A bulk donor with Rashba coupling, in a Zeeman field

In effective atomic units, H = ½p² + 0.6(σ_xp_y − σ_yp_x) − σ_z − 1/r, with Pauli matrices σ. Enclose E, the lowest level with J_z = L_z + σ_z/2 = −3/2 and odd parity in z, in the 3D continuum.

Bounds, including intermediate ones, are rounded outwards (lower ones down, upper ones up). Gaps and percentages come from the printed numbers.

Without the attraction, H₀ has the lowest band ½p² − √((0.6p_y)² + (0.6p_x)² + 1²). At its minimum the spin lies along the field, and the energy is E₀ = −1.

Absorbing the coupling into a matrix gauge field costs at most (0.36 + 0.36)/2, so the diamagnetic inequality in z > 0 gives E ≥ −0.125 − 0.36 − 1 = −1.485. Giving 0.325p² to the attraction puts its lowest level in this sector, n = 3, at −(1/18)/0.65. Then the band of H₀ − 0.325p² starts at −0.6²/0.7 − 0.35·1²/0.72 ≥ −1.00040. Together, E ≥ −1.08588. From above, the trial function r² e^(−λr) with nℓ, m, spin = 3d, −1, ↓ has ⟨H⟩ = 0.5λ² − (1/3)λ + 1, and λ = 0.33 gives E ≤ 0.94445.

To prove E ≥ ε, show that H − ε has no negative eigenvalue. For a share t of the kinetic energy, write H − ε = [t(p² + λ²)/2 − 1/r] + W. The bracket is diagonal in the Sturmians, which are Coulomb functions with the common exponent λ and ⟨1/r⟩ = 1. Its entries are tλn − 1, with n = radial nodes + ℓ + 1, so only the first few are negative. If W ≥ 0, then W ≥ WP(PWP)⁻¹PW for any projector P (Aronszajn), and with P on a few Sturmians that leaves a finite matrix. For one function φ, with w = ⟨s, Wφ⟩ on each Sturmian s, the determinant changes sign, so that one negative eigenvalue is lifted, if ⟨φ, Wφ⟩ + Σw²/(tλn − 1) < 0. Sturmians left out of a table have w = 0.

Take t = 0.65, λ = 0.4 and ε = −1.053. Then the band of H₀ − 0.325p² starts at −0.6²/0.7 − 0.35·1²/0.72 ≥ −1.00040. That is at least ε + tλ²/2 = −1.001, so W ≥ 0. For the single Sturmian φ with nℓ, m, spin = 3d, −1, ↓,
  Wφ = [0.42/r + 0.973 + 0.6(σ_xp_y − σ_yp_x) − σ_z]φ.
The table has each operator's element between s and φ at λ = 1. By scaling, w is their sum with the weights 0.973/0.4 = 2.4325, 0.6 and −1/0.4 = −2.5, plus 0.42 for s = φ.
s (nℓ, m, spin) | overlap | σ_xp_y − σ_yp_x | σ_z | w | tλn − 1 | w²/(tλn − 1)
3d, −1, ↓ | 3 | 0 | −3 | 15.22 | −0.22 | −1053
4d, −1, ↓ | −√6/2 | 0 | √6/2 | −6.041 | 0.04 | 912.3
4f, −2, ↑ | 0 | −√6 | 0 | −1.470 | 0.04 | 54.02
The last column and ⟨φ, Wφ⟩ = 15.22 add up to −71 < 0. That lifts the bracket's only negative entry, so E ≥ −1.053.

Now P takes all Sturmians with n ≤ N. The upper bound is Rayleigh–Ritz's in the same shells, with its own λ, and both are checked in interval arithmetic.
N | functions | λ | t | lower | upper | gap/binding | seconds, given λ
3 | 1 | 0.4 | 0.65 | −1.06 | 1.0 | 49 | 0.01
4 | 3 | 0.4 | 0.63 | −1.0505 | −1.0393 | 0.27 | 0.009
5 | 6 | 0.35 | 0.66 | −1.04233 | −1.04107 | 0.030 | 0.009
7 | 15 | 0.4 | 0.52 | −1.041693 | −1.041654 | 9.4e-4 | 0.009
9 | 28 | 0.4 | 0.52 | −1.0416689 | −1.04166696 | 4.7e-5 | 0.01
12 | 55 | 0.5 | 0.33 | −1.041667349 | −1.041667335 | 3.4e-7 | 0.01
The binding energy obeys 0.041667335 ≤ E₀ − E ≤ 0.041667349, and relative gaps use its lower end. The earlier lower bounds fall short of the best upper one by 1060% (diamagnetic inequality), 106% (shared kinetic energy) and 27% (one-function projection).

Keeping only the lowest angular momenta, at N = 9 and the same λ, with t searched afresh:
max ℓ | its weight in ψ at N = 12 (uncertified) | lower | upper
2 | 0.0056 | −1.06 | 1.0
3 | 0.9777 | −1.0505 | −1.0394
4 | 0.0015 | −1.04221 | −1.04114
5 | 0.0150 | −1.04215 | −1.041612
6 | 3.5e-5 | −1.0416743 | −1.0416580

The best Ritz function's moments (uncertified), with the first trial's in brackets, are ⟨1/r⟩ ≈ 0.0833 (0.110), ⟨r⟩ ≈ 13.5 (10.6), ⟨σ_xp_y − σ_yp_x⟩ ≈ −0.0478 (0) and ⟨σ_z⟩ ≈ 0.986 (−1.00).

Varying a factor on the coupling, which leaves E₀ the same:
factor | binding at least | at most
0.3 | 0.031948 | 0.031949
0.7 | 0.035531 | 0.035532
1 | 0.041667 | 0.041668
1.4 | 0.062597 | 0.062598

The sector's lowest level of H + gσ_z is concave in g, and its slope is the mean ⟨σ_z⟩. So the chords between lower bounds at ±g and E ≤ −1.041667335 enclose that mean.
g | lower at g | lower at −g | mean ≥ | ≤
0.3 | −0.748832334 | −1.338617226 | 0.976 | 0.990
0.03 | −1.012115079 | −1.071254570 | 0.9850 | 0.9863
0.003 | −1.038710480 | −1.044624567 | 0.98561 | 0.98575